Order of two Bloch levels at A in a hexagonal lattice with space group P321

A particle in the infinite continuum has H = −∇² + V, with

V = −0.2 C₁ + 0.1 C₂ − 0.1 C₃
C₁ = cos x + cos y + cos(x − y)
C₂ = cos(x + z) + cos(y − z) + cos(x − y − z)
C₃ = [sin(2x − y) − sin(x − 2y) − sin(x + y)] cos z

The coordinates are the phases bᵢ·r of the cell's reciprocal basis, so ∇² = ∂x² + ∂x∂y + ∂y² + 0.5∂z², with energies in units of ħ²b₁²/2m. Reciprocal vectors G = (h, j, l) have integer entries, and |G|² = h² + hj + j² + 0.5l².

At Bloch vector k = (0, 0, 1/2), sector A is even under (x, y, z) → (−x + y, −x, z), and odd under (−x, −x + y, −z). Sector B is even under (−x, −x + y, −z) and (y, x, −z). Bound their lowest levels, E_A and E_B, and Δ = E_B − E_A.

Bounds are rounded outwards (lower ones down, upper ones up), and each term in a sum's upper bound is rounded up. Percentages and bounds on Δ come from the printed numbers.

Term by term V ≥ −(0.2×3 + 0.1×3 + 0.1×3) = −1.2, and subdividing the cell proves V ≥ v = −0.901.

Sector A has symmetrized waves of kinetic energy 0.125, 1.125, 1.125, …, of which six are needed.

function | kinetic energy t | mean square
f₁ = sin(z/2) | 0.125 | 1/2
f₂ = sin(x + z/2) − sin(y − z/2) − sin(x − y − z/2) | 1.125 | 3/2
f₃ = sin(x − z/2) − sin(y + z/2) − sin(x − y + z/2) | 1.125 | 3/2
f₄ = sin(x + 3z/2) − sin(y − 3z/2) − sin(x − y − 3z/2) | 2.125 | 3/2
f₅ = [sin(2x − y) − sin(x − 2y) − sin(x + y)] sin(z/2) | 3.125 | 3/4
f₆ = [sin(2x − y) − sin(x − 2y) − sin(x + y)] sin(3z/2) | 4.125 | 3/4

C₁f₁ = (1/2) f₂ − (1/2) f₃
C₂f₁ = −(1/2) f₂ + (1/2) f₄
C₃f₁ = −(1/2) f₅ + (1/2) f₆
Vf₁ = −0.15 f₂ + 0.1 f₃ + 0.05 f₄ + 0.05 f₅ − 0.05 f₆

So f₁ has energy θ = 0.125, and squared couplings (after normalization) w₂ = 0.15²×3 = 0.0675, w₃ = 0.1²×3 = 0.03, w₄ = 0.05²×3 = 0.0075, w₅ = 0.05²×(3/2) = 0.00375 and w₆ = 0.05²×(3/2) = 0.00375. Orthogonal to f₁, H ≥ t + v ≥ 1.125 − 0.901 = 0.224. By the Schur complement, any E below 0.224 with Σ w/(t + v − E) ≤ θ − E is a lower bound. At E = −0.15 the sum is 0.0975/0.374 + 0.0075/1.374 + 0.00375/2.374 + 0.00375/3.374 ≤ 0.261 + 0.006 + 0.002 + 0.002 = 0.271, and θ − E = 0.275, so E_A ≥ −0.15. Temple's inequality, with variance Σw = 0.1125 and the second level at least 0.224, gives 0.125 − 0.1125/0.099 ≥ −1.02. V averages 0 in f₂, so f₁ + u f₂ has energy (0.125 − 0.9 u + 3.375 u²)/(1 + 3 u²), and u = 0.14 gives E_A ≤ 0.07.

Sector B starts at t = 0.125, 1.125, 1.125, …, of which six are needed.

function | t | mean square
g₁ = cos(z/2) | 0.125 | 1/2
g₂ = cos(x + z/2) + cos(y − z/2) + cos(x − y − z/2) | 1.125 | 3/2
g₃ = cos(x − z/2) + cos(y + z/2) + cos(x − y + z/2) | 1.125 | 3/2
g₄ = cos(x + 3z/2) + cos(y − 3z/2) + cos(x − y − 3z/2) | 2.125 | 3/2
g₅ = [sin(2x − y) − sin(x − 2y) − sin(x + y)] cos(z/2) | 3.125 | 3/4
g₆ = [sin(2x − y) − sin(x − 2y) − sin(x + y)] cos(3z/2) | 4.125 | 3/4

C₁g₁ = (1/2) g₂ + (1/2) g₃
C₂g₁ = (1/2) g₂ + (1/2) g₄
C₃g₁ = (1/2) g₅ + (1/2) g₆
Vg₁ = −0.05 g₂ − 0.1 g₃ + 0.05 g₄ − 0.05 g₅ − 0.05 g₆

Here θ = 0.125, and w₂ = 0.05²×3 = 0.0075, w₃ = 0.1²×3 = 0.03, w₄ = 0.05²×3 = 0.0075, w₅ = 0.05²×(3/2) = 0.00375 and w₆ = 0.05²×(3/2) = 0.00375. E must stay below 1.125 − 0.901 = 0.224. At E = −0.04 the sum is 0.0375/0.264 + 0.0075/1.264 + 0.00375/2.264 + 0.00375/3.264 ≤ 0.143 + 0.006 + 0.002 + 0.002 = 0.153, and θ − E = 0.165, so E_B ≥ −0.04. Temple's inequality, with variance Σw = 0.0525, gives 0.125 − 0.0525/0.099 ≥ −0.41. V averages 0.1 in g₃, so g₁ + u g₃ has energy (0.125 − 0.6 u + 3.675 u²)/(1 + 3 u²), and u = 0.089 gives E_B ≤ 0.10.

So far −0.11 ≤ Δ ≤ 0.25, which leaves the order open. Now let P project on a sector's n functions of least kinetic energy, listed above or not. Ritz's upper bound ignores the rest. Schur's lower bound keeps the couplings to them, but lowers V to −0.901 among them. Aronszajn's lowers W = V + 0.901 ≥ 0 to WP(PWP)⁻¹PW, and also bounds the second level, which Temple's inequality needs.

sector | n | Ritz (upper) | Schur | Aronszajn | Temple | (upper − best lower)/splitting | time
A | 1 | 0.13 | −0.15 | −0.11 | −1.02 | 327% | 5 ms
A | 4 | 0.015 | 0.000 | 0.001 | −0.015 | 19% | 5 ms
A | 9 | 0.0066 | 0.0044 | 0.0044 | −0.0014 | 3.0% | 5 ms
A | 20 | 0.004914 | 0.004824 | 0.004825 | 0.004256 | 0.12% | 6 ms
A | 45 | 0.00483443 | 0.00483392 | 0.00483393 | 0.00482789 | 0.00068% | 10 ms
B | 1 | 0.13 | −0.04 | −0.02 | −0.41 | 205% | 5 ms
B | 4 | 0.085 | 0.074 | 0.074 | 0.064 | 15% | 5 ms
B | 9 | 0.0793 | 0.0778 | 0.0778 | 0.0740 | 2.0% | 5 ms
B | 20 | 0.078185 | 0.078161 | 0.078161 | 0.078006 | 0.033% | 6 ms
B | 45 | 0.07816417 | 0.07816398 | 0.07816398 | 0.07816168 | 0.00026% | 11 ms

Hence 0.07332955 ≤ Δ ≤ 0.07333024, and A is lower. Among all the levels at this k (uncertified), E_A is band 1 and E_B is band 2.

First-order perturbation theory gives Δ = 0, missing the splitting. Second order gives 0.125 − 0.0975/1 − 0.0075/2 − 0.00375/3 − 0.00375/4 ≈ 0.02156 for A, which is provably too high, by about 23% of |Δ|. For B it gives 0.125 − 0.0375/1 − 0.0075/2 − 0.00375/3 − 0.00375/4 ≈ 0.08156, which is provably too high, by about 4.6% of |Δ|.

Against E_A ≈ 0.004834, at n = 9 the Ritz value, 0.006515, is 0.001681 too high and the Schur bound, 0.004413, is 0.000421 too low. The omitted part of the state has mean kinetic energy 4.3 and mean potential −0.08 (uncertified), where the bound assumes −0.901. Giving every omitted function the least of their kinetic energies, 4.125, makes the Schur bound 0.004309, which multiplies its error by 1.2. Using the floor −1.2 instead makes the Schur bound 0.004203, which multiplies its error by 1.5.